The zero-point energy of springs on a graph of six sites and nine bonds

Each site has a position x and a momentum p = −i∂/∂x. Enclose the lowest eigenvalue E₀ of
  (a) 2H = Σ pᵢ² + x₁² + x₂² + x₃² + 2x₄² + x₅² + x₆² + (x₁ − x₂)² + 2(x₁ − x₃)² + (x₁ − x₄)² + (x₂ − x₅)² + (x₃ − x₄)² + (x₃ − x₆)² + (x₄ − x₅)² + (x₄ − x₆)² + 2(x₅ − x₆)²
  (b) 2H = Σ pᵢ² + 3x₁² + 3x₂² + x₃² + 3x₄² + 3x₅² + x₆² + 2(x₁ − x₂)² + 3(x₁ − x₃)² + 2(x₁ − x₄)² + 2(x₂ − x₅)² + 3(x₃ − x₄)² + 3(x₃ − x₆)² + 2(x₄ − x₅)² + 3(x₄ − x₆)² + 3(x₅ − x₆)²

Bounds are rounded outwards (lower ones down, upper ones up), and the rounded matrix W has its diagonal lowered where the proof needs it. Percentages come from the rounded numbers as printed.

(a) The potential is xᵀKx/2, with K = [[5, −1, −2, −1, 0, 0], [−1, 3, 0, 0, −1, 0], [−2, 0, 5, −1, 0, −1], [−1, 0, −1, 6, −1, −1], [0, −1, 0, −1, 5, −2], [0, 0, −1, −1, −2, 5]]. Dropping the springs gives E₀ ≥ 5/2 + √2/2 ≥ 3.2071, and a product of Gaussians gives E₀ ≤ ½Σ√Kᵢᵢ = √3/2 + 2√5 + √6/2 ≤ 6.5630. The exact answer is ½ tr √K, so let W be a rounded, symmetric √K. With A = ∇ + Wx and R = K − W², 2H = A†·A + ΣWᵢᵢ + xᵀRx. If R is diagonally dominant then R ⪰ 0, and ½ tr W is a lower bound. The energy of the state exp(−xᵀWx/2) exceeds that by ¼ tr(RW⁻¹), which is at most (tr R)/(4w) if W ⪰ w > 0.

Keeping only the diagonal and the bonds, take W = [[1.9, −0.3, −0.5, −0.3, 0, 0], [−0.3, 1.5, 0, 0, −0.3, 0], [−0.5, 0, 1.9, −0.3, 0, −0.3], [−0.3, 0, −0.3, 2.2, −0.3, −0.3], [0, −0.3, 0, −0.3, 1.9, −0.5], [0, 0, −0.3, −0.3, −0.5, 1.9]].
Then R = [[0.96, 0.02, −0.19, 0.08, −0.18, −0.24], [0.02, 0.57, −0.15, −0.18, 0.02, −0.15], [−0.19, −0.15, 0.96, −0.01, −0.24, 0.05], [0.08, −0.18, −0.01, 0.8, 0.08, −0.01], [−0.18, 0.02, −0.24, 0.08, 0.96, −0.19], [−0.24, −0.15, 0.05, −0.01, −0.19, 0.96]], whose diagonal dominates by 0.25, 0.05, 0.32, 0.44, 0.25, 0.32. So E₀ ≥ 5.65. Gershgorin's discs give w = 0.8, and E₀ ≤ 5.65 + 5.21/(4·0.8) = 2329/320 ≤ 7.2782, which does not improve on the earlier upper bound.

Take W = [[2.05, −0.25, −0.5, −0.25, −0.05, −0.05], [−0.25, 1.55, −0.05, −0.05, −0.25, −0.05], [−0.5, −0.05, 2.05, −0.25, −0.05, −0.25], [−0.25, −0.05, −0.25, 2.3, −0.25, −0.25], [−0.05, −0.25, −0.05, −0.25, 2.05, −0.5], [−0.05, −0.05, −0.25, −0.25, −0.5, 2.05]].
Then R = [[0.4175, −0.1525, −0.04, −0.075, 0.03, −0.02], [−0.1525, 0.465, 0.0175, 0.0425, −0.1525, 0.0175], [−0.04, 0.0175, 0.4175, −0.115, −0.02, −0.09], [−0.075, 0.0425, −0.115, 0.4575, −0.075, −0.115], [0.03, −0.1525, −0.02, −0.075, 0.4175, −0.04], [−0.02, 0.0175, −0.09, −0.115, −0.04, 0.4175]], whose diagonal dominates by 0.1, 0.0825, 0.135, 0.035, 0.1, 0.135. So E₀ ≥ 6.025. Gershgorin's discs give w = 0.9, and E₀ ≤ 6.025 + 2.5925/(4·0.9) = 9713/1440 ≤ 6.7452, which does not improve on the earlier upper bound.

Hence 6.025 ≤ E₀ ≤ 6.5630, a gap of 16% of the upper bound on what the springs add (6.563 − 3.2071 = 3.3559). Numerically (uncertified) E₀ ≈ 6.3371, so the lower bound has 58% of the slack.

(b) Now K = [[10, −2, −3, −2, 0, 0], [−2, 7, 0, 0, −2, 0], [−3, 0, 10, −3, 0, −3], [−2, 0, −3, 13, −2, −3], [0, −2, 0, −2, 10, −3], [0, 0, −3, −3, −3, 10]]. Without springs, E₀ ≥ 1 + 2√3 ≥ 4.4641, and a product of Gaussians gives E₀ ≤ ½Σ√Kᵢᵢ = √7/2 + 2√10 + √13/2 ≤ 9.4503.

Keeping only the diagonal and the bonds, take W = [[2.8, −0.4, −0.5, −0.4, 0, 0], [−0.4, 2.3, 0, 0, −0.4, 0], [−0.5, 0, 2.7, −0.5, 0, −0.6], [−0.4, 0, −0.5, 3.2, −0.4, −0.5], [0, −0.4, 0, −0.4, 2.8, −0.5], [0, 0, −0.6, −0.5, −0.5, 2.7]].
Then R = [[1.59, 0.04, −0.45, 0.15, −0.32, −0.5], [0.04, 1.39, −0.2, −0.32, 0.04, −0.2], [−0.45, −0.2, 1.85, −0.55, −0.5, −0.01], [0.15, −0.32, −0.55, 1.94, 0.15, −0.55], [−0.32, 0.04, −0.5, 0.15, 1.59, −0.45], [−0.5, −0.2, −0.01, −0.55, −0.45, 1.85]], whose diagonal dominates by 0.13, 0.59, 0.14, 0.22, 0.13, 0.14. So E₀ ≥ 8.25. Gershgorin's discs give w = 1.1, and E₀ ≤ 8.25 + 10.21/(4·1.1) = 4651/440 ≤ 10.5705, which does not improve on the earlier upper bound.

Take W = [[3, −0.35, −0.55, −0.35, −0.05, −0.1], [−0.35, 2.5, −0.05, −0.05, −0.35, −0.05], [−0.55, −0.05, 2.95, −0.55, −0.1, −0.55], [−0.35, −0.05, −0.55, 3.4, −0.35, −0.55], [−0.05, −0.35, −0.1, −0.35, 3, −0.55], [−0.1, −0.05, −0.55, −0.55, −0.55, 2.95]].
Then R = [[0.44, −0.1425, 0.0025, −0.1525, −0.055, 0.055], [−0.1425, 0.4975, −0.01, −0.005, −0.1425, −0.01], [0.0025, −0.01, 0.3775, −0.04, 0.055, −0.17], [−0.1525, −0.005, −0.04, 0.5875, −0.1525, −0.04], [−0.055, −0.1425, 0.055, −0.1525, 0.44, 0.0025], [0.055, −0.01, −0.17, −0.04, 0.0025, 0.3775]], whose diagonal dominates by 0.0325, 0.1875, 0.1, 0.1975, 0.0325, 0.1. So E₀ ≥ 8.9. Gershgorin's discs give w = 1.15, and E₀ ≤ 8.9 + 2.72/(4·1.15) = 2183/230 ≤ 9.4914, which does not improve on the earlier upper bound.

Hence 8.9 ≤ E₀ ≤ 9.4503, a gap of 11% of the upper bound on what the springs add (9.4503 − 4.4641 = 4.9862). Numerically E₀ ≈ 9.1243, so the upper bound has 59% of the slack.